Making a bootstrap see the offset charge of a loop of four Josephson junctions

Superconducting islands 1, 2 and 3 and the ground, 0, are joined by the junctions 1–2, 1–3 (flux phase π), 2–0 (area 0.75) and 3–0 (area 0.5). A junction of the default area, 1, has capacitance C and Josephson energy 0.25, in units of e²/2C. H = 4(n − g)ᵀc⁻¹(n − g) + V, where c is the capacitance matrix in units of C, nⱼ = −i ∂/∂φⱼ counts Cooper pairs, with no cut-off, the offset charges are g = (0.25, 0.25, 0), and
  V = −0.1875 cos φ₂ − 0.125 cos φ₃ + 0.25 cos(φ₁ − φ₃) − 0.25 cos(φ₁ − φ₂).
Bound the ground energy E₀.

Bounds, including those on the charging energy, ε and the shift, are rounded outwards (lower ones down, upper ones up). Gaps and percentages come from the printed numbers.

Here c = [2, −1, −1; −1, 1.75, 0; −1, 0, 1.5], so the charging energy at g = 0 is 5.25n₁² + 6n₁n₂ + 7n₁n₃ + 4n₂² + 4n₂n₃ + 5n₃². With the offsets it is 5.25n₁² + 6n₁n₂ + 7n₁n₃ + 4n₂² + 4n₂n₃ + 5n₃² − 4.125n₁ − 3.5n₂ − 2.75n₃ + 0.953125. With uⱼ = exp(iφⱼ), n − g has the same commutators as n, so squares alone can't prove more than the ground energy at g = 0. But charges are integers, which makes each of these products P nonnegative:
  n₁(n₁ − 1), n₂(n₂ − 1), n₃(n₃ − 1), (n₁ + n₂)(n₁ + n₂ − 1), (n₁ + n₃)(n₁ + n₃ − 1), (n₂ + n₃)(n₂ + n₃ − 1), (n₁ − n₃)(n₁ − n₃ − 1), (n₁ − n₂)(n₁ − n₂ − 1), (n₂ − n₃)(n₂ − n₃ − 1), (n₁ + n₂ + n₃)(n₁ + n₂ + n₃ − 1)

Subtracting
  0.3n₁(n₁ − 1) + 0.9(n₁ + n₂)(n₁ + n₂ − 1) + 0.3(n₁ + n₃)(n₁ + n₃ − 1) + 2.4(n₁ + n₂ + n₃)(n₁ + n₂ + n₃ − 1)
leaves the charging energy 1.35n₁² − 0.6n₁n₂ + 1.6n₁n₃ + 0.7n₂² − 0.8n₂n₃ + 2.3n₃² − 0.225n₁ − 0.2n₂ − 0.05n₃ + 0.953125, which is at least 0.919 for all real n. Its offset can only raise the energy, so E₀ ≥ 0.919 + min ε, where ε is the local energy of any exp F under 1.35n₁² − 0.6n₁n₂ + 1.6n₁n₃ + 0.7n₂² − 0.8n₂n₃ + 2.3n₃² + V. Take
  F = 0.18 cos φ₂ + 0.04 cos φ₃ − 0.11 cos(φ₁ − φ₃) + 0.09 cos(φ₁ − φ₂)
  ∂₁F = 0.11 sin(φ₁ − φ₃) − 0.09 sin(φ₁ − φ₂)
  ∂₂F = −0.18 sin φ₂ + 0.09 sin(φ₁ − φ₂)
  ∂₃F = −0.04 sin φ₃ − 0.11 sin(φ₁ − φ₃)
  ε = (−14526 − 3840 cos φ₁ − 24600 cos φ₂ − 13200 cos φ₃ + 9800 cos(φ₁ − φ₃) − 4600 cos(φ₁ − φ₂) + 4536 cos 2φ₂ − 1152 cos(φ₂ + φ₃) + 2934 cos(φ₂ − φ₃) + 736 cos 2φ₃ − 792 cos(φ₁ + φ₂ − φ₃) − 2640 cos(φ₁ − 2φ₃) + 1728 cos(φ₁ − φ₂ + φ₃) − 936 cos(φ₁ − φ₂ − φ₃) + 6480 cos(φ₁ − 2φ₂) + 4961 cos(2φ₁ − 2φ₃) − 1782 cos(2φ₁ − φ₂ − φ₃) + 4293 cos(2φ₁ − 2φ₂))/400000
A sum of squares proves ε ≥ −0.14, so E₀ ≥ 0.779. On the charge states (−1, 0, 1), (−1, 1, 0), (0, 0, 0), (0, 1, 0), (1, −1, 0), (1, 0, −1),
  H = [5.578125, 0, 0.125, 0, 0, 0; 0, 4.828125, −0.125, 0, 0, 0; 0.125, −0.125, 0.953125, −0.09375, −0.125, 0.125; 0, 0, −0.09375, 1.453125, 0, 0; 0, 0, −0.125, 0, 3.578125, 0; 0, 0, 0.125, 0, 0, 2.828125],
and the vector (−0.03, 0.03, 1, 0.17, 0.05, −0.07) gives E₀ ≤ 0.9156.

Level L imposes ⟨O†O⟩ ≥ 0 on products of up to L of V's exponentials, or up to L − 1 and one charge, and ⟨O†PO⟩ ≥ 0 on products of up to L − 1. The duals are checked exactly. The gap is the distance to the best upper bound, relative to the shift E₀(g) − E₀(0) ≈ 0.936.

L | free moments | lower bound without P | with P | gap | seconds
1 | 38 | −0.050 | 0.839 | 0.077 | 0.04
2 | 340 | −0.02512 | 0.91114 | 2.1×10⁻⁴ | 7

A trial state with all |nⱼ| ≤ 9 gives E₀ ≤ 0.91134. At g = 0, the last bound without P and a similar trial state put E₀(0) in [−0.02512, −0.02508], so the shift lies in [0.93622, 0.93646].

kept at level 2 (selected cases) | lower bound | part of the full gain
no P | −0.0252 | 0%
only ⟨P⟩ ≥ 0 | 0.8890 | 97.6%
only single islands' P | 0.4241 | 48.0%
only P = n₁(n₁ − 1) | 0.0978 | 13.1%
only P = n₂(n₂ − 1) | 0.1159 | 15.1%
only P = n₃(n₃ − 1) | −0.0252 | 0%
only P = (n₁ + n₂)(n₁ + n₂ − 1) | 0.5116 | 57.3%
only P = (n₁ + n₃)(n₁ + n₃ − 1) | 0.1394 | 17.6%
only P = (n₂ + n₃)(n₂ + n₃ − 1) | 0.0509 | 8.1%
only P = (n₁ + n₂ + n₃)(n₁ + n₂ + n₃ − 1) | 0.7518 | 83.0%
everything | 0.9111 | 100%

The last optimum without P has ⟨n⟩ = g, and its least ⟨P⟩ is ⟨(n₁ + n₂ + n₃)(n₁ + n₂ + n₃ − 1)⟩ = −0.25, which no integer charge allows.

As the first offset varies, with the products P shifted to follow it:

g₁ | E₀, from level 2 and a trial state
0 | [0.222900, 0.222955]
0.2 | [0.72515, 0.72528]
0.4 | [1.11221, 1.11265]
0.6 | [0.45441, 0.45456]
0.8 | [0.132480, 0.132541]